A one-dimensional complex A₂B with contact forces

The real line holds two bosons A of mass 5 and charge −1 and one particle B of mass 3 and charge 3. H = Σpᵢ²/2mᵢ + Σgᵢⱼδ(xᵢ − xⱼ) over three pairs (ħ = 1), with the charges' products g(AA) = 1 and g(AB) = −3. Is A₂B stable, and where is the bottom E of its spectrum?

Decimal bounds, including those on the margin of stability, are rounded outwards (lower ones down, upper ones up). Percentages come from the printed bounds.

A pair of reduced mass μ has the cusp exp(−κ|x|), with κ = −μg: κ(AA) = −1 × 5/2 = −5/2 and κ(AB) = 3 × 15/8 = 45/8. So AB is bound at −½ × 45/8 × 3 = −135/16.

Hall–Post: the internal kinetic energy is the sum of the pairs' relative ones with weights (mᵢ + mⱼ)/13, and each weight divides that pair's energy. Dropping the AA repulsion leaves E ≥ −2 × (135/16)/(8/13) = −1755/64 ≥ −27.4219.

Barta: E is at least the least Hψ/ψ of any positive ψ. The product ψ of the three cusps cancels every δ, and decays in each gap at the rate a = Σκ of the pairs spanning it. With vᵢ = −∂ᵢ ln ψ/mᵢ, the two orderings up to reflection have
ordering | a | v | Hψ/ψ = −Σ½mv² | probability
AAB | 25/8, 45/4 | −5/8, −13/8, 15/4 | −125/128 − 845/128 − 675/32 = −1835/64 | 5/14
ABA | 25/8, 25/8 | −5/8, 0, 5/8 | −125/128 − 125/128 = −125/64 | 9/14
The least value, in AAB, proves E ≥ −1835/64 ≥ −28.6719. The probabilities go as 1/Πa, halved for ABA with no separate mirror image, and averaging gives E ≤ −2575/224 ≤ −11.4955.

The v need not be a gradient. Squaring ∂ᵢ + mᵢvᵢ proves E ≥ −max Σ½mv² whenever the separation speeds of two neighbours, before and after their exchange, add up to at least −2g: −2 for AA and 6 for AB. The optimum rounds to this, with v reversed and negated in mirror images.
ordering | v | Σ½mv²
AAB | −0.35, −1.35, 2.82 | 16.7911
ABA | −1.83, 0, 1.83 | 16.7445
In AAB, for instance, AA has 2 × (−1) = −2 and AB has 4.17 + 1.83 = 6 with ABA. Hence E ≥ −16.7911.

For an upper bound, let the rate in a gap depend freely on the two groups that it separates: a = 5.6 for A–AB and 9.9 for B–A₂.
ordering | probability | v | Σ½mv² | contacts Σga
AAB | 0.5308 | −1.12, −0.86, 3.3 | 21.32 | 5.6 − 29.7 = −24.1
ABA | 0.4692 | −1.12, 0, 1.12 | 6.272 | −16.8 − 16.8 = −33.6
The unrounded entries give E ≤ −14.2977, and sums of 3, 8 and 24 such functions, with identical particles told apart and then symmetrized, give −14.8089, −14.9268 and −14.9545 (0.82 s).

Against E ≤ −14.9545, relative gaps are 83% for Hall–Post, 92% for Barta and 12% for the unrounded v, whose bound is −16.7764 (7 ms). Dropping the AA repulsion lowers that to −18.955. Uncertified, the optimum's multipliers (and the trial state) give probability 0.684 (0.576) to AAB and 0.316 (0.424) to ABA, while ⟨δ⟩ is 1.18 (2.59) for AA and 5.79 (5.42) for AB.

Thresholds are −135/16 for A + AB and 0 for B + A₂. So A₂B is stable, by at least 6.5170 and at most 8.3389, against A + AB.